Building the Kantorovich potential of four electrons on 8 sites of a square lattice

A finite lattice model has four electrons, at most one per site. The sites are A (2,0), B (3,0), C (0,1), D (1,1), E (2,1), F (3,1), G (1,2), H (1,3):

      A B
  C D E F
    G
    H

The Coulomb pair energy 100/r is rounded to w = 100, 71, 50, 45, 35, 33, 32, 28 at squared distances r² = 1, 2, 4, 5, 8, 9, 10, 13. The mean occupations are ρ = A 0.6, B 0.8, C 0.2, D 0.4, E 0.6, F 0.8, G 0.4, H 0.2. A plan is a mixture of configurations (lists of occupied sites) with these means, and V is the least mean repulsion of any plan. No quantum state with these occupations has less.

The pair energies are
    B  C   D   E   F   G   H
A 100 45  71 100  71  45  32
B     32  45  71 100  35  28
C        100  50  33  71  45
D            100  50 100  50
E                100  71  45
F                     45  35
G                        100

Given any potential u on the sites, call a configuration's repulsion minus its sum of u its net energy. If c is the lowest of the 70 net energies, averaging gives V ≥ c + Σ u_i ρ_i. Start from the Hartree potential Σ_{j≠i} w_ij ρ_j, rounded: u = A 259, B 227, C 186, D 249, E 284, F 234, G 208, H 166. The lowest is ADFH, with c = 309 − 259 − 249 − 234 − 166 = −599, so V ≥ −599 + 947.8 = 348.8.

If every lowest configuration has at most k electrons in a set S, but ρ(S) > k, raising u on S by δ gains δ(ρ(S) − k), until a fuller configuration ties. Each step scans many sets for an S with a large gain. It lists the configurations that are lowest, then one that ties with them soonest and its present net energy.
1. S = ABEF has ρ = 2.8 but gets 2 from ADFH. ACEF has 3 there, at 399 − 259 − 186 − 284 − 234 = −564, so δ = 35. Now u = (294, 262, 186, 249, 319, 269, 208, 166), c = −669, V ≥ 376.8.
2. S = BF has ρ = 1.6 but gets 1 from ACEF, ADFH. BCEF has 2 there, at 386 − 262 − 186 − 319 − 269 = −650, so δ = 19. Now u = (294, 281, 186, 249, 319, 288, 208, 166), c = −688, V ≥ 388.2.
3. S = BDG has ρ = 1.6 but gets at most 1 from ACEF, ADFH, BCEF. ABEG has 2 there, at 422 − 294 − 281 − 319 − 208 = −680, so δ = 8. Now u = (294, 289, 186, 257, 319, 288, 216, 166), c = −696, V ≥ 393.
4. S = BDFG has ρ = 2.4 but gets 2 from ABEG, ADFH, BCEF. BDFH has 3 there, at 308 − 289 − 257 − 288 − 166 = −692, so δ = 4. Now u = (294, 293, 186, 261, 319, 292, 220, 166), c = −704, V ≥ 394.6.
5. S = DEFG has ρ = 2.2 but gets 2 from ABEG, ADFH, BCEF, BDFH. BEFG has 3 there, at 422 − 293 − 319 − 292 − 220 = −702, so δ = 2. Now u = (294, 293, 186, 263, 321, 294, 222, 166), c = −708, V ≥ 395.
6. S = ABF has ρ = 2.2 but gets 2 from ABEG, ADFH, BCEF, BDFH, BEFG. ABDF has 3 there, at 437 − 294 − 293 − 263 − 294 = −707, so δ = 1. Now u = (295, 294, 186, 263, 321, 295, 222, 166), c = −710, V ≥ 395.2.

The lowest configurations can now be mixed into ρ, and such a plan attains the bound:
probability | configuration | repulsion | sum of u
0.2 | ABDF | 100 + 71 + 71 + 45 + 100 + 50 = 437 | 1147
0.2 | ABEG | 100 + 100 + 45 + 71 + 35 + 71 = 422 | 1132
0.2 | ADFH | 71 + 71 + 32 + 50 + 50 + 35 = 309 | 1019
0.2 | BCEF | 32 + 71 + 100 + 50 + 33 + 100 = 386 | 1096
0.2 | BEFG | 71 + 100 + 35 + 100 + 71 + 45 = 422 | 1132
Hence V = 0.2·437 + 0.2·422 + 0.2·309 + 0.2·386 + 0.2·422 = 395.2, which is 78.44 below the mean field, Σ_{i<j} w_ij ρ_i ρ_j = 473.64. Relative to that 78.44, the gap was 59% initially, 23% after step 1, 2.8% after step 3 and 0.25% after step 5.

An error in the potential leaves the bound valid, at this price:
change | a lowest configuration | change in c | change in Σ u_i ρ_i | loss
u_B + 5 | ABDF | −5 | 4 | 1
u_B − 5 | ADFH | 0 | −4 | 4
u_A + 5 | ABDF | −5 | 3 | 2
u_A − 5 | BCEF | 0 | −3 | 3
u_D + 5 | ABDF | −5 | 2 | 3
u_D − 5 | ABEG | 0 | −2 | 2
u_C + 5 | BCEF | −5 | 1 | 4
u_C − 5 | ABDF | 0 | −1 | 1